Smearing bounds for a quantum plasma of two species

Point charges Z fill space on a rigid background of charge density −3/(4πr_s³), with Coulomb forces, in Hartree units. We bound the ground-state energy per particle, ε, at r_s = 0.04, 0.4, 2 and 4.

Species | Fixed share | Z | Mass | Statistics
A | 0.4 | 2 | 1 | Fermi, four flavours
B | 0.6 | 5 | 4 | Fermi, one flavour

Bounds are rounded outwards (lower ones down, upper ones up) unless marked ≈, and each species' trial energy is rounded up. Gaps come from the printed numbers.

Following Lieb and Narnhofer, smear each charge over a radius R, with a share Q(y) of it within yR. By Newton's theorem that lowers the repulsion, and with the self-energies Z²α/R added the electrostatic energy is positive. Here α = (1 + ∫₀¹Q²/y² dy)/2. The background costs ZβR²/(2r_s³) more, with β = ∫₀¹y² dQ. The best R = r_s∛(Zα/β) bounds the potential energy by −cZ^(5/3)/r_s, where c = (3/2)∛(α²β).

(a) The density ∝ (1 + y²)(1 − y³) has Q = (40/29)y³ + (24/29)y⁵ − (20/29)y⁶ − (15/29)y⁸, so Q²/y² = (1600/841)y⁴ + (1920/841)y⁶ − (1600/841)y⁷ + (576/841)y⁸ − (2160/841)y⁹ + (400/841)y¹⁰ − (720/841)y¹¹ + (600/841)y¹² + (225/841)y¹⁴. Then 2α = 1 + 320/841 + 1920/5887 − 200/841 + 64/841 − 216/841 + 400/9251 − 60/841 + 600/10933 + 15/841 = 1121924/841841, and β = 24/29 + 120/203 − 15/29 − 12/29 = 99/203. So ∛(α/β) = 1.110 and c ≤ 0.9008.

(b) The density ∝ y(1 + 3y)(1 − y⁵) has Q = (45/79)y⁴ + (108/79)y⁵ − (20/79)y⁹ − (54/79)y¹⁰, so Q²/y² = (2025/6241)y⁶ + (9720/6241)y⁷ + (11664/6241)y⁸ − (1800/6241)y¹¹ − (9180/6241)y¹² − (11664/6241)y¹³ + (400/6241)y¹⁶ + (2160/6241)y¹⁷ + (2916/6241)y¹⁸. Then 2α = 1 + 2025/43687 + 1215/6241 + 1296/6241 − 150/6241 − 9180/81133 − 5832/43687 + 400/106097 + 120/6241 + 2916/118579 = 224826825/183441713, and β = 30/79 + 540/553 − 180/869 − 45/79 = 3525/6083. So ∛(α/β) = 1.019 and c ≤ 0.9023.

(c) The density ∝ (1 + y)(1 − y³)/y has Q = (15/14)y² + (5/7)y³ − (3/7)y⁵ − (5/14)y⁶, so Q²/y² = (225/196)y² + (75/49)y³ + (25/49)y⁴ − (45/49)y⁵ − (135/98)y⁶ − (25/49)y⁷ + (9/49)y⁸ + (15/49)y⁹ + (25/196)y¹⁰. Then 2α = 1 + 75/196 + 75/196 + 5/49 − 15/98 − 135/686 − 25/392 + 1/49 + 3/98 + 25/2156 = 45769/30184, and β = 15/28 + 3/7 − 15/49 − 15/56 = 153/392. So ∛(α/β) = 1.248 and c ≤ 0.9115.

The uniform ball has α = β = 3/5 and c = 9/10, the best of these. Here ⟨Z^(5/3)⟩ = 0.4 × 3.17480 + 0.6 × 14.6201 = 10.0420, which one radius for all would raise to ∛(⟨Z²⟩²⟨Z⟩) = ∛(16.6² × 3.8) = 10.1547. Ideal Fermi seas bound the kinetic energy by (0.4 × 0.155182 + 0.6 × 0.128100)/r_s² ≈ 0.138933/r_s². From above, fermions take the best of a Fermi sea, a polarized one and a polarized determinant of Gaussians on a bcc lattice. The species are either mixed but independent, or apart in neutral domains, and the table has each one's energy per particle.

r_s | 0.04 | 0.4 | 2 | 4
ε ≥, uniform balls of one radius | −141.7 | −21.98 | −4.535 | −2.277
ε ≥, (a) | −139.4 | −21.75 | −4.489 | −2.253
ε ≥, (b) | −139.7 | −21.79 | −4.496 | −2.257
ε ≥, (c) | −142.0 | −22.02 | −4.542 | −2.280
ε ≥, uniform balls with R ∝ ∛Z | −139.2 | −21.73 | −4.485 | −2.251
A mixed | 79.9 (sea) | −0.74 (sea) | −0.503 (crystal) | −0.301 (crystal)
B mixed | −115.6 (crystal) | −24.36 (crystal) | −5.526 (crystal) | −2.840 (crystal)
ε ≤, mixed | −37.4 | −14.91 | −3.516 | −1.824
A apart | 245.2 (sea) | −0.14 (sea) | −0.678 (crystal) | −0.446 (crystal)
B apart | −117.2 (sea) | −26.11 (crystal) | −5.956 (crystal) | −3.064 (crystal)
ε ≤, apart | 27.8 | −15.72 | −3.844 | −2.016
best gap/(0.9⟨Z^(5/3)⟩/r_s) | 45% | 27% | 14% | 10%